A one-dimensional mixture of two Bose gases and one Fermi gas with contact repulsion

Spinless particles fill an infinite line, with ħ = 1, total density 1 and pair potentials λc δ(x − x′). We bound the ground-state energy per particle, E, at λ = 0.02, 0.2, 1 and 5.

Species | Density | Mass | c with A | c with B | c with C
A (boson) | 0.1 | 1 | 6 | 1 | 2
B (boson) | 0.3 | 5 | 1 | 3 | 2
C (fermion) | 0.6 | 4 | 2 | 2 | –

Bounds on E and e(γ) are rounded outwards (lower ones down, upper ones up). Gaps come from the printed numbers.

A Lieb–Liniger gas of density n, inverse mass μ and coupling g has the energy density μn³e(γ)/2, with γ = g/(μn). Here e rises from γ at weak coupling to π²/3, and is enclosed from its integral equation, at the unrounded γ. The lowest state of any symmetry is bosonic, so this is a lower bound for any set of species that share μ and g. Split H into such pieces, where the μ's of those that hold a species add to at most its 1/mass, and the g's of those that hold a pair to at most its λc. The pieces' energies add to a lower bound. Like fermions never meet, so their coupling counts as ∞.

λ | Piece | n | μ | g | γ | e(γ) ≥ | Energy
0.02 | ABC | 1 | 0.0053 | 0.02 | 3.77 | 1.536 | 0.00407
0.02 | AC | 0.7 | 0.0018 | 0.02 | 15.9 | 2.604 | 0.00080
0.02 | BC | 0.9 | 0.0042 | 0.02 | 5.29 | 1.815 | 0.00278
0.02 | A | 0.1 | 0.9929 | 0.08 | 0.806 | 0.5401 | 0.00027
0.02 | B | 0.3 | 0.1905 | 0.02 | 0.350 | 0.2699 | 0.00069
0.02 | C | 0.6 | 0.2387 | ∞ | ∞ | 3.289 | 0.08479
So E ≥ 0.0934.
0.2 | ABC | 1 | 0.05 | 0.2 | 4.00 | 1.584 | 0.0396
0.2 | AC | 0.7 | 0.017 | 0.2 | 16.8 | 2.635 | 0.0077
0.2 | BC | 0.9 | 0.042 | 0.2 | 5.29 | 1.815 | 0.0278
0.2 | A | 0.1 | 0.933 | 0.8 | 8.57 | 2.198 | 0.0010
0.2 | B | 0.3 | 0.108 | 0.2 | 6.17 | 1.941 | 0.0028
0.2 | C | 0.6 | 0.141 | ∞ | ∞ | 3.289 | 0.0501
So E ≥ 0.129.
1 | ABC | 1 | 0.12 | 1 | 8.33 | 2.177 | 0.1306
1 | AC | 0.7 | 0.05 | 1 | 28.6 | 2.875 | 0.0247
1 | BC | 0.9 | 0.08 | 1 | 13.9 | 2.526 | 0.0737
1 | A | 0.1 | 0.83 | 4 | 48.2 | 3.033 | 0.0013
So E ≥ 0.230. Unused coupling: BB 1.
5 | ABC | 1 | 0.2 | 5 | 25.0 | 2.8235 | 0.2824
5 | AC | 0.7 | 0.05 | 5 | 143 | 3.1996 | 0.0274
5 | A | 0.1 | 0.75 | 20 | 267 | 3.2410 | 0.0012
So E ≥ 0.311. Unused coupling: BB 10, BC 5.

From above, a group of species shares one Lieb–Liniger wavefunction, with μ averaged over its particles and g over its pairs. Groups that overlap are independent, and add the mean field λc n n′ for each two of their species. Separate domains divide the line; n is then the density inside one, and its energy is weighted by its share.

λ | Group | Domain (share) | n | μ | g | γ | e(γ) ≤ | Energy
0.02 | A | 1 (1) | 0.1 | 1 | 0.12 | 1.20 | 0.7334 | 0.00037
0.02 | B | 1 (1) | 0.3 | 0.2 | 0.06 | 1.00 | 0.6393 | 0.00173
0.02 | C | 1 (1) | 0.6 | 0.25 | ∞ | ∞ | 3.290 | 0.08883
Mean field adds 0.01020, so E ≤ 0.1012.
0.2 | A | 1 (1) | 0.1 | 1 | 1.2 | 12.0 | 2.435 | 0.0012
0.2 | B | 1 (1) | 0.3 | 0.2 | 0.6 | 10.0 | 2.311 | 0.0062
0.2 | C | 1 (1) | 0.6 | 0.25 | ∞ | ∞ | 3.290 | 0.0888
Mean field adds 0.1020, so E ≤ 0.199.
1 | A | 1 (0.34) | 5/17 | 1 | 6 | 20.4 | 2.734 | 0.0118
1 | B | 1 (0.34) | 15/17 | 0.2 | 3 | 17.0 | 2.642 | 0.0617
1 | C | 2 (0.66) | 10/11 | 0.25 | ∞ | ∞ | 3.290 | 0.2039
Mean field adds 0.0882, so E ≤ 0.366.
5 | A | 1 (0.15) | 2/3 | 1 | 30 | 45.0 | 3.017 | 0.0670
5 | B | 2 (0.26) | 15/13 | 0.2 | 15 | 65.0 | 3.097 | 0.1237
5 | C | 3 (0.59) | 60/59 | 0.25 | ∞ | ∞ | 3.290 | 0.2552
So E ≤ 0.446.

Method | λ = 0.02 | λ = 0.2 | λ = 1 | λ = 5
E ≥, pieces of one species (0.02 s per λ) | 0.0909 | 0.096 | 0.098 | 0.099
E ≥, pieces of up to two species (0.06 s) | 0.0932 | 0.124 | 0.201 | 0.252
E ≥, pieces of up to three species (0.07 s) | 0.0934 | 0.129 | 0.230 | 0.311
E ≤, all independent | 0.1012 | 0.199 | 0.609 | 2.650
E ≤, one group | 0.5100 | 0.510 | 0.510 | 0.510
E ≤, all apart | 0.1573 | 0.289 | 0.401 | 0.446
E ≤, best grouping | 0.1012 | 0.199 | 0.366 | 0.446
best gap/upper bound | 7.7% | 35% | 37% | 30%